7 repelling beads joined by 8 springs

Classical beads a to g move in three dimensions. Each of the springs ab, ag, bc, cd, cf, cg, de, ef has the energy r²/2, and each of the 21 pairs of beads adds 1/r³, r being their distance. Springs can cross. Enclose the lowest energy E₀.

Bounds are rounded outwards (lower ones down, upper ones up), the best c down, and energies in other dimensions up. Gaps come from the printed bounds.

For any w > 0, 1/r³ ≥ m(w) − wr²/2 with m = (5/2)(w/3)^(3/5), and equality at w = 3/r⁵. Giving each pair a weight w leaves Σ m(w) plus a quadratic form in the positions, with the matrix Ω = L − L(w), where L is the springs' graph Laplacian and L(w) that of the weights. So Ω ⪰ 0 proves E₀ ≥ Σ m(w).

Equal weights. The degrees are 2, 2, 4, 2, 2, 2, 2, and det(λ − L) = λ(λ − 2)²(λ² − 4λ + 2)(λ² − 8λ + 14). Its lowest nonzero root, 0.5858, must cover the eigenvalue 7w of L(w), so w = 0.08368 (rounded down) and E₀ ≥ 6.12.

Paths. There are 8, 8, 4, 1 pairs at graph distances D = 1, 2, 3, 4. Try w = c/D⁵. By Cauchy–Schwarz a pair's r² is at most D times the sum of r² along a shortest path, so it loads each spring there by c/D⁴, shared equally among such paths. The loads, divided by c, are
bc cd cf cg: 1 + 3/16 + 2/81 + (1/2)/256 = 1.2141
ab ag de ef: 1 + 1/16 + 1/81 + (1/2)/256 = 1.0768
Loads up to 1 keep Ω ⪰ 0, so c ≈ 0.824. The unrounded c gives m ≈ 1.1511, 0.1439, 0.0426, 0.0180 and E₀ ≥ 10.54. Testing Ω directly allows c = 0.8602, for 10.82.

Free weights. E is convex in the Gram matrix of the beads, so its minimum in 6 dimensions is easy to find, and its unrounded distances give the best w, here rounded down.
pairs | D | r | w | m
ab ag de ef | 1 | 1.285 | 0.855 | 1.177191
bc cd cf cg | 1 | 1.344 | 0.683 | 1.028773
ac ce | 2 | 1.969 | 0.101 | 0.326783
bd bf dg fg | 2 | 2.390 | 0.0384 | 0.182922
bg df | 2 | 1.742 | 0.187 | 0.472903
ad af be eg | 3 | 3.118 | 0.0101 | 0.082084
ae | 4 | 3.938 | 0.00316 | 0.040877
Ω has the diagonal 0.166, 0.188, 1.066, 0.188, 0.166, 0.188, 0.188, and exact elimination finds only the positive pivots 0.166, 0.06, 0.150, 0.008, 0.002, 0.0007. So E₀ ≥ 11.5241. Weights of 14 digits (<0.01 s) give 11.530430, and with the best of 150 descents in 3D,
11.530430 ≤ E₀ ≤ 11.530431.

Relative to the upper bound, the gap is 47% with equal weights, 8.6% with paths, 6.2% with the best c and under 0.0001% with free weights. The relaxed optimum spans 3 dimensions (numerically), with Σx² = 12.0, 1.52, 1.52 along its principal axes. The best energies found in 1D (17.7869) and in 2D (11.5691) obey the same bound.